A particle in a wavy disc with the harmonics 1 and 4

A hard wall follows (1.25ρ cos t, ρ sin t), with ρ = 1 + 0.15 cos t + 0.1 cos 4t. Bound the lowest eigenvalue λ of the continuum −∇² inside.

Bounds, including those on the sums u and v, are rounded outwards (lower ones down, upper ones up). Percentages come from the printed bounds.

The area is 1.2703125π, so Faber–Krahn gives λ ≥ 4.552. In polar coordinates, these two sums solve −∇²ψ = k²ψ exactly, for k = 2.14 and 2.26:

u = J₀(2.14r) + 0.32 J₁(2.14r) cos θ + 0.24 J₂(2.14r) cos 2θ + 0.04 J₃(2.14r) cos 3θ + 1.8 J₄(2.14r) cos 4θ
v = J₀(2.26r) + 0.4 J₁(2.26r) cos θ + 0.15 J₂(2.26r) cos 2θ − 0.03 J₃(2.26r) cos 3θ + 1.3 J₄(2.26r) cos 4θ

Along the part of the wall that symmetry doesn't repeat, with each term rounded to three decimals and left out if that gives zero:

t | r, θ | u on the wall | v on the wall
0° | 1.563, 0.0° | −0.354 + 0.065 + 0.114 + 0.015 + 0.325 = 0.165 | −0.384 + 0.050 + 0.068 − 0.012 + 0.272 = −0.006
15° | 1.475, 12.1° | −0.309 + 0.087 + 0.106 + 0.011 + 0.184 = 0.079 | −0.352 + 0.081 + 0.065 − 0.009 + 0.155 = −0.060
30° | 1.288, 24.8° | −0.167 + 0.123 + 0.074 + 0.003 − 0.029 = 0.004 | −0.228 + 0.135 + 0.047 − 0.002 − 0.025 = −0.073
45° | 1.139, 38.7° | −0.017 + 0.128 + 0.023 − 0.004 − 0.110 = 0.020 | −0.084 + 0.149 + 0.015 + 0.003 − 0.095 = −0.012
60° | 1.095, 54.2° | 0.033 + 0.100 − 0.032 − 0.007 − 0.085 = 0.009 | −0.035 + 0.118 − 0.021 + 0.006 − 0.074 = −0.006
75° | 1.109, 71.5° | 0.016 + 0.053 − 0.082 − 0.006 + 0.031 = 0.012 | −0.052 + 0.063 − 0.054 + 0.005 + 0.027 = −0.011
90° | 1.100, 90.0° | 0.027 − 0.102 + 0.108 = 0.033 | −0.041 − 0.067 + 0.094 = −0.014
105° | 1.030, 108.5° | 0.108 − 0.056 − 0.076 + 0.005 + 0.024 = 0.005 | 0.041 − 0.068 − 0.050 − 0.005 + 0.021 = −0.061
120° | 0.935, 125.8° | 0.224 − 0.108 − 0.027 + 0.005 − 0.049 = 0.045 | 0.160 − 0.133 − 0.018 − 0.004 − 0.043 = −0.038
135° | 0.899, 141.3° | 0.268 − 0.145 + 0.018 + 0.002 − 0.048 = 0.095 | 0.206 − 0.179 + 0.012 − 0.002 − 0.042 = −0.005
150° | 0.978, 155.2° | 0.171 − 0.165 + 0.058 − 0.002 − 0.011 = 0.051 | 0.105 − 0.201 + 0.039 + 0.001 − 0.010 = −0.066
165° | 1.118, 167.9° | 0.007 − 0.163 + 0.094 − 0.006 + 0.076 = 0.008 | −0.061 − 0.192 + 0.062 + 0.005 + 0.066 = −0.120
180° | 1.188, 180.0° | −0.069 − 0.156 + 0.108 − 0.009 + 0.140 = 0.014 | −0.135 − 0.179 + 0.070 + 0.008 + 0.121 = −0.115

A fine grid with a bound on the second derivative proves u ≥ 0.0019 and v ≤ −0.0014 on the whole wall. As v(0) = 1, a nodal domain of v lies inside, so λ ≤ 2.26² = 5.1076. If u were negative somewhere inside, that nodal domain would have the level 2.14², and so by Faber–Krahn an area of at least 1.262π. For r ≤ 0.1, |Jₘ(x)| ≤ (x/2)ᵐ/m! gives u ≥ J₀(0.214) − 0.036 > 0. The remaining area 1.2603125π is too small. So u is positive, and by Barta λ ≥ 2.14² = 4.5796. Linear programs for the coefficients, which must leave a margin for the gaps in the grid, give:

highest order | lower | upper | gap/upper | time
0 | 2.36 | 7.19 | 67% | 0.1 s
1 | 3.00 | 5.70 | 47% | 0.2 s
2 | 3.83 | 5.68 | 33% | 0.2 s
4 | 4.60 | 5.08 | 9.4% | 0.4 s
7 | 4.72 | 4.96 | 4.8% | 0.6 s
11 | 4.790 | 4.869 | 1.6% | 1.1 s
17 | 4.810 | 4.849 | 0.80% | 1.2 s

The best lower bound, 4.810, beats Faber–Krahn by 5.7%.